Onsager's lower bound for Lr⁵¹⁺

Lr⁵¹⁺ (tellurium-like lawrencium) has 52 electrons and a fixed nucleus, with H = Σᵢ(−½∇ᵢ² − 103/rᵢ) + W (continuum, nonrelativistic, atomic units), where W sums 1/rᵢⱼ over 1326 pairs. Bound its lowest energy E by replacing W with a one-electron potential.

Bounds are rounded outwards (lower ones down, upper ones up). Gaps and percentages come from the printed numbers.

The Hartree–Fock determinant [Kr] 4d¹⁰ 4f⁶ ⁷F gives E ≤ −31850. Its repulsion, 7038, is a spherical Hartree energy of 7463 less X = 425 for exchange and self-interaction. Dropping W leaves hydrogenic shells with 2, 8, 18 and 24 electrons, so E ≥ −103²(2/2 + 8/8 + 18/18 + 24/32) ≥ −39784.

Smear each electron into a unit cloud ∝ exp(−|x − xᵢ|²/s²). By Newton's theorem two clouds repel by at most 1/rᵢⱼ, and the 52 clouds minus any screening charge σ have positive Coulomb energy, a square that we drop. If σ is a sum of Gaussians with charges q and radii a,

W ≥ Σᵢu(rᵢ) − D,  u(r) = Σq erf(r/√(a² + s²))/r − 1/(√(2π)s),  D = ΣΣqq′/√(π(a² + a′²)).

The electrons are now independent, so E is at least the sum of the 52 lowest levels of −½∇² − 103/r + u, less D. One Gaussian, with q = 46.5, a = 0.13 and s = 0.037, makes u = 46.5 erf(r/√0.018269)/r − 1/(0.037√(2π)) and D = 46.5²/(0.13√(2π)) ≤ 6635.49. Sturm counts bound the levels from below, per electron: 1s² −4929.08, 2s² −974.52, 2p⁶ −967.50, 3s² −314.11, 3p⁶ −304.54, 3d¹⁰ −283.05, 4s² −152.63, 4p⁶ −147.41, 4d¹⁰ −136.25, 4f⁶ −117.59, so E ≥ −26155.92 − 6635.49 ≥ −32792.

Mean radii run from 0.015 to 0.30, so let each electron take, at each r, the allowed s that makes u largest. Each row refits the parameters (the first four rows start from the later ones), and its gap is measured from −31850.

Gaussians in σ | total charge | allowed widths | E ≥ | gap | gap/X | seconds
1 | 46.5 | 0.037 | −32792 | 942 | 2.22 | 0.7
4 | 52.1 | 0.032 | −32550 | 700 | 1.65 | 0.5
4 | 51.8 | 0.019, 0.055 | −32352 | 502 | 1.18 | 0.7
4 | 52.23 | 0.016, 0.034, 0.076 | −32301 | 451 | 1.06 | 1
1 | 45.1 | all | −32617 | 767 | 1.80 | 0.4
2 | 50.6 | all | −32282 | 432 | 1.02 | 0.5
3 | 51.8 | all | −32254 | 404 | 0.951 | 2
4 | 51.9 | all | −32252 | 402 | 0.946 | 3

Of the first row's gap, more Gaussians alone remove 26%, free widths alone 19%, and both 57%.

With the single width 0.032, (q, a) = (1, 0.031), (4.8, 0.045), (14.8, 0.088), (31.5, 0.23) gives D ≤ 7037.65 and, per electron, the lower bounds 1s² −4868.23, 2s² −946.33, 2p⁶ −931.56, 3s² −312.56, 3p⁶ −302.09, 3d¹⁰ −278.78, 4s² −143.64, 4p⁶ −138.34, 4d¹⁰ −127.49, 4f⁶ −112.61, so E ≥ −25511.82 − 7037.65 ≥ −32550.

The last row's (q, a) = (1.7, 0.014), (5.5, 0.039), (15.5, 0.095), (29.2, 0.24) gives D ≤ 7275.82 (the unrounded sum of self-energies near 82.4, 309, 1009, 1417 and cross terms near 255, 310, 233, 937, 745, 1979). At a few radii, with one term for each Gaussian and the smeared electron's self-energy last, adding the terms as rounded:

r | best s | u(r) | screened charge 103 − ru
0.01 | 0.010 | 100 + 151 + 182 + 137 − 40 = 530 | 97.7
0.02 | 0.013 | 73 + 140 + 180 + 137 − 31 = 499 | 93.0
0.05 | 0.022 | 33.8 + 97.4 + 164.8 + 134.8 − 18.1 = 412.7 | 82.4
0.1 | 0.035 | 17.0 + 54.6 + 129.8 + 128.5 − 11.4 = 318.5 | 71.2
0.2 | 0.062 | 8.5 + 27.5 + 76.5 + 108.9 − 6.4 = 215.0 | 60.0
0.5 | 0.17 | 3.40 + 11.00 + 30.99 + 57.45 − 2.35 = 100.49 | 52.8

Its lowest levels, beside those of the bare nucleus:

subshell | electrons | −103²/2n² | level ≥ | running sum
1s | 2 | −5305 | −4789.17 | −9578.34
2s | 2 | −1326 | −928.84 | −11436.02
2p | 6 | −1326 | −906.74 | −16876.46
3s | 2 | −589 | −308.08 | −17492.62
3p | 6 | −589 | −296.87 | −19273.84
3d | 10 | −589 | −275.56 | −22029.44
4s | 2 | −332 | −137.86 | −22305.16
4p | 6 | −332 | −132.43 | −23099.74
4d | 10 | −332 | −122.30 | −24322.74
4f | 6 | −332 | −108.84 | −24975.78

So E ≥ −24975.78 − 7275.82 ≥ −32252, and the gap of 402 is 1.3% of the upper bound's size and 5.7% of the repulsion. Deleting each Gaussian in turn, without refitting, costs 74, 348, 1163 and 1491.

Evaluating each step in the determinant splits the gap (uncertified):

source | first row | last row
smearing | 424 | 176
square: clouds about their spherical mean | 284 | 222
square: that mean minus σ | 206 | 1
the rest: orbital relaxation, mesh and rounding | 28 | 3

The hole energy, u minus the potential of σ, stands in for exchange. Per electron:

orbital | ⟨r⟩ | s there | exchange | hole energy | ratio
1s | 0.015 | 0.011 | −36.4 | −55.8 | 1.5
2s | 0.061 | 0.025 | −15.4 | −26.6 | 1.7
2p | 0.051 | 0.022 | −15.3 | −29.5 | 1.9
3s | 0.15 | 0.048 | −7.80 | −14.2 | 1.8
3p | 0.14 | 0.045 | −7.67 | −15.1 | 2.0
3d | 0.12 | 0.040 | −7.56 | −16.0 | 2.1
4s | 0.30 | 0.090 | −4.17 | −7.77 | 1.9
4p | 0.30 | 0.090 | −4.00 | −7.97 | 2.0
4d | 0.28 | 0.084 | −3.68 | −8.15 | 2.2
4f | 0.26 | 0.079 | −3.80 | −8.34 | 2.2

Summed over the determinant's electrons, hole energies overshoot exchange by 39, 108, 142 and 103 in shells n = 1, 2, 3 and 4. The gap is 3.8 times the 4f orbital's binding energy, 106, far too coarse for ionization energies.